The saturation field of the Hubbard model on the two-leg ladder

Spin-½ electrons move on an infinite one-dimensional lattice with sites A and B in each cell. Each cell's bonds, with the far end's cell offset in brackets, are of two types:
  α (legs): A–A(1), B–B(1), with t = 1
  β (rungs): A–B, with t = 0.7
Each site has three bonds.

  H = −Σ_bonds t T_ij + Σ_sites U d_i,

with T_ij = Σ_σ (c†_iσ c_jσ + h.c.), n_i = n_i↑ + n_i↓ and d_i = n_i↑ n_i↓. Here U = 4. There is n = 1 electron per site. A field adds −ω times the total Sᶻ. What is the least ω = ω_c at which the state with all spins up is a ground state?

Bounds are rounded outwards (lower ones down, upper ones up), and Lanczos's values of Δ up. Percentages come from the printed bounds.

A lower bound on ω_c. The polarized state cannot hop, and is an eigenstate of H with energy 0 per site. If one flipped spin changes H by Δ, a dilute gas of them wins for ω < −Δ. Apply S⁻_A − S⁻_B, summed over the cells R with phase exp(ikR) at k = π. Lanczos's recursion from this state has the diagonal elements 0, 4, 4, 4, 4 and squared couplings 9.96, 2368/249, ≈8.3959, ≈5.6920. Numbers marked ≈ are rounded from exact fractions, which the later steps use. Two vectors give Δ = 2 − √(4 + 9.96) ≤ −1.7363, and further ones −2.1585, −2.2836 and −2.3101.
A larger basis has every configuration, up to translation, that H reaches in a few steps from a flip within one site. With 96 of them, the lowest Δ is about −0.441 at k = 0, −0.596 at π/6, −0.991 at π/3, −1.477 at π/2, −1.918 at 2π/3, −2.217 at 5π/6 and −2.322 at π. At k = π the proved bounds are:
steps | configurations | ω_c is at least
1 | 8 | 1.7363
2 | 16 | 2.1732
3 | 24 | 2.2836
4 | 32 | 2.3120
6 | 48 | 2.3215
9 | 72 | 2.3222
Going on to 96 configurations adds nothing at this precision.
The flip can also fall apart. A hole at k = π changes H by at most −2.7000, and a distant down electron at k = 0 by at most 1.3000, so ω_c ≥ 1.4, which is no better.

An upper bound. Spread the terms of one cell of H − ωSᶻ − μ Σ n_i over equivalent places in a cluster operator h, or in several (I, II, …). The whole is then a positive sum of symmetric copies of these, so if all spins up is lowest in each, it is an exact ground state. The table has the least ω for which this was proved, with each type of term's total shared equally and with the shares optimized. In equal sharing, each of several clusters counts once for every symmetric copy that it has per cell. All sites are equivalent. Sites are named by position, so B1 is site B of cell 1.
row | sites | bonds | equal weights | optimized | excess over 2.3222 | seconds
(a) | A0 A1; A0 B0 | 1α; 1β | 4.325 | 3.759 | 62% | <0.1
(b) | A0 B0 A1 | 1α 1β | 4.538 | 3.234 | 39% | <0.1
(c) | A0 B0 A1 B1 | 2α 2β | 3.085 | 3.085 | 33% | <0.1
(d) | A0 A1 B1 A2 | 2α 1β | 4.133 | 2.928 | 26% | <0.1
(e) | A0 B0 A1 B1 A2 | 3α 2β | 3.280 | 2.790 | 20% | 0.3
(f) | A0 B0 A1 B1 A2 B2 | 4α 3β | 3.037 | 2.681 | 15% | 0.5
(g) | A0 B0 A1 B1 A2 B2 A3 | 5α 3β | 3.110 | 2.578 | 11% | 3

Row (a), with sites numbered from 1 as listed, has bonds α 12 in I and β 12 in II. At ω = 3.76 and μ = 0.949, take
  h on I = −2 T_12 + 5.926(d_1 + d_2)/2 − 1.315(n_1 + n_2)/2 − 5.57(Sᶻ_1 + Sᶻ_2)/2.
  h on II = −0.7 T_12 + 2.074(d_1 + d_2)/2 − 0.583(n_1 + n_2)/2 − 1.95(Sᶻ_1 + Sᶻ_2)/2.
All spins up has −4.1 and −1.558. With Sᶻ lower by ½, 1, 3/2, … the lowest levels exceed that by about 0.05, 0.001, 2.84, 5.57 on I; 0.08, 0.0006, 1.05, 1.95 on II. So ω_c ≤ 3.76. The table's 3.759 has a separate certificate, not shown, with less rounded coefficients.

Row (b) has bonds α 13, β 12. At ω = 3.24 and μ = 2, take
  h = −2 T_13 − 0.7 T_12 + 5.646 d_1 − 0.418 d_2 + 2.772 d_3 − 2.823 n_1 + 0.209 n_2 − 1.386 n_3 − 3.238 Sᶻ_1 − 0.759 Sᶻ_2 − 2.483 Sᶻ_3.
All spins up has −7.24. The levels exceed that by about 0.002, 0.005, 0.39, 1.00, 4.89, 6.48. So ω_c ≤ 3.24. The table's 3.234 has a separate certificate.

Row (e) has bonds α 13 24 35, β 12 34. At ω = 2.8 and μ = 2, take
  h = −1.066 T_13 − 0.07 T_24 − 0.864 T_35 − 0.157 T_12 − 0.543 T_34 + 1.678 d_1 − 0.141 d_2 + 4.859 d_3 + 0.746 d_4 + 0.858 d_5 − 0.839 n_1 + 0.07 n_2 − 2.429 n_3 − 0.373 n_4 − 0.429 n_5 − 1.303 Sᶻ_1 − 0.228 Sᶻ_2 − 2.57 Sᶻ_3 − 0.567 Sᶻ_4 − 0.932 Sᶻ_5.
All spins up has −6.8. The levels exceed that by about 0.002, 0.004, 0.08, 0.26, 0.68, 0.86, 1.58, 1.84, 4.63, 5.60. So ω_c ≤ 2.8. The table's 2.790 has a separate certificate.

Row (f) has bonds α 13 24 35 46, β 12 34 56. At ω = 2.69 and μ = 2, take
  h = −2(T_13 + T_24 + T_35 + T_46)/4 − 0.106(T_12 + T_56)/2 − 0.594 T_34 + 2.074(d_1 + d_2 + d_5 + d_6)/4 + 5.926(d_3 + d_4)/2 − 1.037(n_1 + n_2 + n_5 + n_6)/4 − 2.963(n_3 + n_4)/2 − 2.29(Sᶻ_1 + Sᶻ_2 + Sᶻ_5 + Sᶻ_6)/4 − 3.09(Sᶻ_3 + Sᶻ_4)/2.
All spins up has −6.69. The levels exceed that by about 0.16, 0.003, 0.28, 0.29, 0.65, 0.75, 1.14, 1.27, 2.45, 2.95, 4.68, 5.38. So ω_c ≤ 2.69. The table's 2.681 has a separate certificate.

Row (g) is best, and equal weights reach only 3.037. Result: 2.3222 ≤ ω_c ≤ 2.578. So no larger complex can lie more than 0.2558 per flip below the best of the trial states. The upper bound comes from row (g), by a separate certificate that is not shown.